Frustrating spins 1/2 on a doubly bridged pair of tetrahedra

All 8 sites have spin s = 1/2. H = Σ J Sᵢ·Sⱼ over 14 bonds:
J = 4 on 3–6, 4–5
J = 1 on 1–3, 2–3, 3–4, 5–6, 5–7, 5–8
J = x on 1–2, 1–4, 2–4, 6–7, 6–8, 7–8
As x rises from 0, bound the first point x* at which the ground state's total spin changes.

Bounds are rounded outwards (lower ones down, upper ones up), and the intercepts and slopes of the states' lines are rounded up. Percentages come from the printed bounds.

Write H = A + xB. For x ≤ 0, Lieb–Mattis applies to the sublattices {1,2,4,6,7,8} and {3,5}, of spins 6×1/2 = 3 and 2×1/2 = 1, so S = 2. Let E be the lowest energy with S = 2, and F that of the other 4 sectors. Certified diagonalization (<0.1 s) gives, at x = 0:
S | multiplets | energy ≥ | slope ⟨B⟩ ≤
0 | 14 | −6.309 | 0.079
1 | 28 | −6.346 | 0.362
2 | 20 | −6.415 | 0.886
3 | 7 | −2.109 | 1.201
4 | 1 | 3.499 | 1.501

Split B into solvable pieces, with S(…) summing spins:
  0.5 S(1,2,4)² ≥ 0.5×(1/2)×(3/2) = 0.375; likewise S(6,7,8)²
Subtract the squares' s(s+1) terms, 3×0.75 = 2.25. So B ≥ 2×0.375 − 2.25 = −1.5. By Weyl, F ≥ −6.346 − 1.5x while E's state at x = 0 gives E ≤ −6.414 + 0.886x, so x* ≥ 0.068/2.386 ≥ 0.0284.

E and F are concave, so they lie above their chords and below their states' lines ⟨A⟩ + x⟨B⟩. The spin holds while one of E's lines is under F's chords, and has changed once one of F's lines is under E's chords. A coarse scan first finds the spin changed at x = 0.5, so start there.
x = 0.5: E ≥ −6.027 with line −6.352 + 0.653x, and F ≥ −6.856 (S = 0) with line −6.105 − 1.499x.
  −6.414 + 0.886x minus F's chord is −0.068 at 0 and 0.885 at 0.5, so x* ≥ 0.5×0.068/0.953 ≥ 0.035.
  −6.105 − 1.499x minus E's chord is 0.31 at 0 and −0.8275 at 0.5, so x* ≤ 0.5×0.31/1.1375 ≤ 0.14.
x = 0.1: E ≥ −6.328 with line −6.412 + 0.846x, and F ≥ −6.312 (S = 1) with line −6.342 + 0.311x.
  [0, 0.1] is safe: at worst, at 0.1, −6.327 < −6.312.
  −6.412 + 0.846x minus F's chord is −0.0154 at 0.1 and 0.867 at 0.5, so x* ≥ 0.1 + 0.4×0.0154/0.8824 ≥ 0.106.
  −6.105 − 1.499x minus E's chord is 0.0731 at 0.1 and −0.8275 at 0.5, so x* ≤ 0.1 + 0.4×0.0731/0.9006 ≤ 0.133.
x = 0.15: E ≥ −6.2859 with line −6.4094 + 0.8241x, and F ≥ −6.3306 (S = 0) with line −6.1055 − 1.4999x.
  −6.412 + 0.846x minus F's chord is −0.0154 at 0.1 and 0.0455 at 0.15, so x* ≥ 0.1 + 0.05×0.0154/0.0609 ≥ 0.112.
  −6.1055 − 1.4999x minus E's chord is 0.07251 at 0.1 and −0.044585 at 0.15, so x* ≤ 0.1 + 0.05×0.07251/0.117095 ≤ 0.131.
x = 0.12: E ≥ −6.3108 with line −6.4111 + 0.8369x, and F ≥ −6.3057 (S = 1) with line −6.3415 + 0.2997x.
  [0.1, 0.12] is safe: at worst, at 0.12, −6.310 < −6.306.
  −6.4111 + 0.8369x minus F's chord is −0.004972 at 0.12 and 0.045035 at 0.15, so x* ≥ 0.12 + 0.03×0.004972/0.050007 ≥ 0.1229.
  −6.3415 + 0.2997x minus E's chord is 0.005264 at 0.12 and −0.010645 at 0.15, so x* ≤ 0.12 + 0.03×0.005264/0.015909 ≤ 0.1300.
x = 0.135: E ≥ −6.2983 with line −6.4103 + 0.8306x, and F ≥ −6.3081 (S = 0) with line −6.1055 − 1.4999x.
  −6.4111 + 0.8369x minus F's chord is −0.004972 at 0.12 and 0.0099815 at 0.135, so x* ≥ 0.12 + 0.015×0.004972/0.0149535 ≥ 0.1249.
  −6.3415 + 0.2997x minus E's chord is 0.005264 at 0.12 and −0.0027405 at 0.135, so x* ≤ 0.12 + 0.015×0.005264/0.0080045 ≤ 0.1299.
x = 0.127: E ≥ −6.3049 with line −6.4108 + 0.834x, and F ≥ −6.3036 (S = 1) with line −6.3411 + 0.296x.
  [0.12, 0.127] is safe: at worst, at 0.127, −6.3048 < −6.3036.
  −6.4108 + 0.834x minus F's chord is −0.001282 at 0.127 and 0.00989 at 0.135, so x* ≥ 0.127 + 0.008×0.001282/0.011172 ≥ 0.1279.
  −6.3411 + 0.296x minus E's chord is 0.001392 at 0.127 and −0.00284 at 0.135, so x* ≤ 0.127 + 0.008×0.001392/0.004232 ≤ 0.1297.
x = 0.13: E ≥ −6.3024 with line −6.4106 + 0.8327x, and F ≥ −6.3029 (S = 0) with line −6.305 + 0.017x.
  −6.4108 + 0.834x minus F's chord is −0.001282 at 0.127 and 0.00052 at 0.13, so x* ≥ 0.127 + 0.003×0.001282/0.001802 ≥ 0.1291.
  −6.305 + 0.017x minus E's chord is 0.002059 at 0.127 and −0.00039 at 0.13, so x* ≤ 0.127 + 0.003×0.002059/0.002449 ≤ 0.1296.

So 0.1291 ≤ x* ≤ 0.1296. The width is 0.39% of the lower end, and Weyl's bound reached 22% of that end. To first order in x, S = 0 would cross at (−6.309 + 6.415)/(0.886 − 0.079) ≈ 0.131. Classical spins start to cant near 0.333. Further diagonalization finds a ground state with S = 0 at x = 0.13, 0.5, 1, 1.5, 2, 3, 5 and 10.